Band minimum with Raman-type spin–orbit coupling, in a square lattice with plane group p4gm

A spin-½ particle in the infinite plane has H = p² + 0.8 p₁σy + 0.2 σz + V, where p₁ and p₂ are the components of −i∇ along ∇x and across it (on the side of ∇y), and

V = −2.5 C₁ + 0.8 C₂
C₁ = cos x cos y
C₂ = sin 4x sin y − sin x sin 4y

Lengths are in units of a/2π and energies of (2πħ/a)²/2m, for a square of side a. Reciprocal vectors G = (h, j) have integer entries, and |G|² = h² + j². Bound its least energy E₁ over all Bloch vectors.

Bounds are rounded outwards (lower ones down, upper ones up), and squared distances are rounded up. Percentages come from the printed numbers.

Term by term V ≥ −(2.5×1 + 0.8×2) = −4.1, and subdividing the cell proves V ≥ v = −2.51. First bound E₀, the least energy of p² + V, whose eigenfunction is positive and so fully symmetric.

function | t = p² | mean square
f₁ = 1 | 0 | 1
f₂ = cos x cos y | 2 | 1/4
f₃ = cos 2x + cos 2y | 4 | 1
f₄ = cos 2x cos 2y | 8 | 1/4
f₅ = sin 3x sin 2y − sin 2x sin 3y | 13 | 1/2
f₆ = sin 4x sin y − sin x sin 4y | 17 | 1/2
f₇ = sin 5x sin 2y − sin 2x sin 5y | 29 | 1/2

C₁f₁ = f₂
C₂f₁ = f₆
Vf₁ = −2.5 f₂ + 0.8 f₆
C₁f₂ = (1/4) f₁ + (1/4) f₃ + (1/4) f₄
C₂f₂ = (1/4) f₅ + (1/4) f₇
Vf₂ = −0.625 f₁ − 0.625 f₃ − 0.625 f₄ + 0.2 f₅ + 0.2 f₇

Orthogonal to f₁ and f₂, p² + V ≥ t + v ≥ 4 − 2.51 = 1.49. So E = −0.79 is a lower bound if the Schur complement of p² + V − E on f₁ and f₂ is nonnegative. Each other function lowers that by at most the product of its couplings over t + v − E, which leaves [[a, b], [b, c]], with
a = 0.79 − 0.32/15.28 ≥ 0.769
c = 0.6975 − 0.390625/2.28 − (25/256)/6.28 − 0.02/11.28 − 0.02/27.28 ≥ 0.5081
b = −0.625
As a > 0 and ac ≥ b², E₀ ≥ −0.79. From above, f₁ + u f₂ has energy (−1.25 u + 0.5 u²)/(1 + 0.25 u²), and u = 0.96 gives E₀ ≤ −0.600. More functions give −0.6953 ≤ E₀ ≤ −0.6952.

Without V the least energy is min [p² − √(0.64 p² + 0.04)] = −0.2225, so E₁ ≥ −2.733. Multiplying the minimizing spinor plane wave by that eigenfunction gives E₁ ≤ E₀ − 0.2225 ≤ −0.917. Completing squares, H = (p₁ + 0.4σy)² + p₂² − 0.16 + 0.2σz + V. A gauge field, even a matrix one, can't bring the kinetic energy below that of the spinor's modulus, so this diamagnetic inequality gives E₁ ≥ E₀ − 0.16 − 0.2 ≥ −1.056. Or give a share s of p² to the spin terms and the rest to V, and add the two parts' least energies. These rows include the best of s = 0.1, 0.2, …, 0.9:

s | spin part ≥ | lattice part ≥ | E₁ ≥
0.2 | −0.813 | −0.820 | −1.633
0.4 | −0.425 | −0.988 | −1.413
0.6 | −0.305 | −1.224 | −1.529

V's symmetries that keep the two axes, with the spin turned to match and time reversed for each reflection, leave 1/4 of the zone, a quadrilateral with corners Γ = (0, 0), X = (1/2, 0), X′ = (0, 1/2) and M = (1/2, 1/2). Keep 354 spinor waves, and use H ≥ p² − 0.8 |p| − 2.71 on the rest, with |p| ≥ |G| − max |k|, in a Schur complement at energy 0.5, to get a lower matrix. Cut the domain into cells, and let μ be the lower matrix's least eigenvalue at k, which is at most the lowest band there. For any point c, μ − |k − c|² is concave in k, so its least value at the corners bounds the whole cell. With rounded entries, eight triangles give E₁ ≥ −0.986:

corners | μ there | c | squared distance to c | least difference
Γ, (0, 1/4), (1/4, 1/4) | −0.963, −0.943, −0.941 | (0.1, 0.1) | 0.020, 0.033, 0.045 | −0.986
Γ, (1/4, 0), (1/8, 1/8) | −0.963, −0.962, −0.958 | (0.12, 0) | 0.015, 0.017, 0.016 | −0.979
(0, 1/4), X′, (1/4, 1/4) | −0.943, −0.896, −0.941 | (0.12, 0.28) | 0.016, 0.063, 0.018 | −0.959
(1/8, 1/8), (1/4, 0), (1/4, 1/4) | −0.958, −0.962, −0.941 | (0.22, 0.08) | 0.012, 0.008, 0.030 | −0.971
(1/4, 0), X, (1/4, 1/4) | −0.962, −0.939, −0.941 | (0.33, 0.08) | 0.013, 0.036, 0.036 | −0.977
(1/4, 1/4), X′, M | −0.941, −0.896, −0.901 | (0.26, 0.42) | 0.029, 0.074, 0.064 | −0.970
(1/4, 1/4), X, (1/2, 1/4) | −0.941, −0.939, −0.922 | (0.37, 0.13) | 0.029, 0.034, 0.032 | −0.973
(1/4, 1/4), (1/2, 1/4), M | −0.941, −0.922, −0.901 | (0.34, 0.33) | 0.015, 0.032, 0.055 | −0.956

Ritz's value at (7/64, 0), found by the bisection below, gives E₁ ≤ −0.962922. The slack is the distance to the best upper bound, as a share of E₀ − E₁ ≈ 0.268. Now bisect the worst cell repeatedly, each half keeping its parent's bound if that is better. Here the corner values and distances aren't rounded.

method | E₁ ≥ | slack | time
diamagnetic | −1.056 | 35% | –
sharing, s = 0.4 | −1.413 | 168% | –
two triangles | −1.059 | 36% | 0.3 s
eight triangles | −0.984 | 7.9% | 1.8 s
30 triangles | −0.9642 | 0.48% | 6.5 s
120 triangles | −0.962931 | 0.0034% | 28 s

So −0.962931 ≤ E₁ ≤ −0.962922. At Γ the band is at least −0.96281, so the minimum isn't there. The spin terms gain between 1.20 and 1.21 times what they do without V. At other couplings:

spin–orbit terms times | E₀ − E₁ | without V | a near-best k
0.5 | [0.215, 0.216] | 0.200 | (0, 0)
1 | [0.267, 0.268] | 0.223 | (0.11, 0)
1.5 | [0.421, 0.422] | 0.388 | (0.43, 0)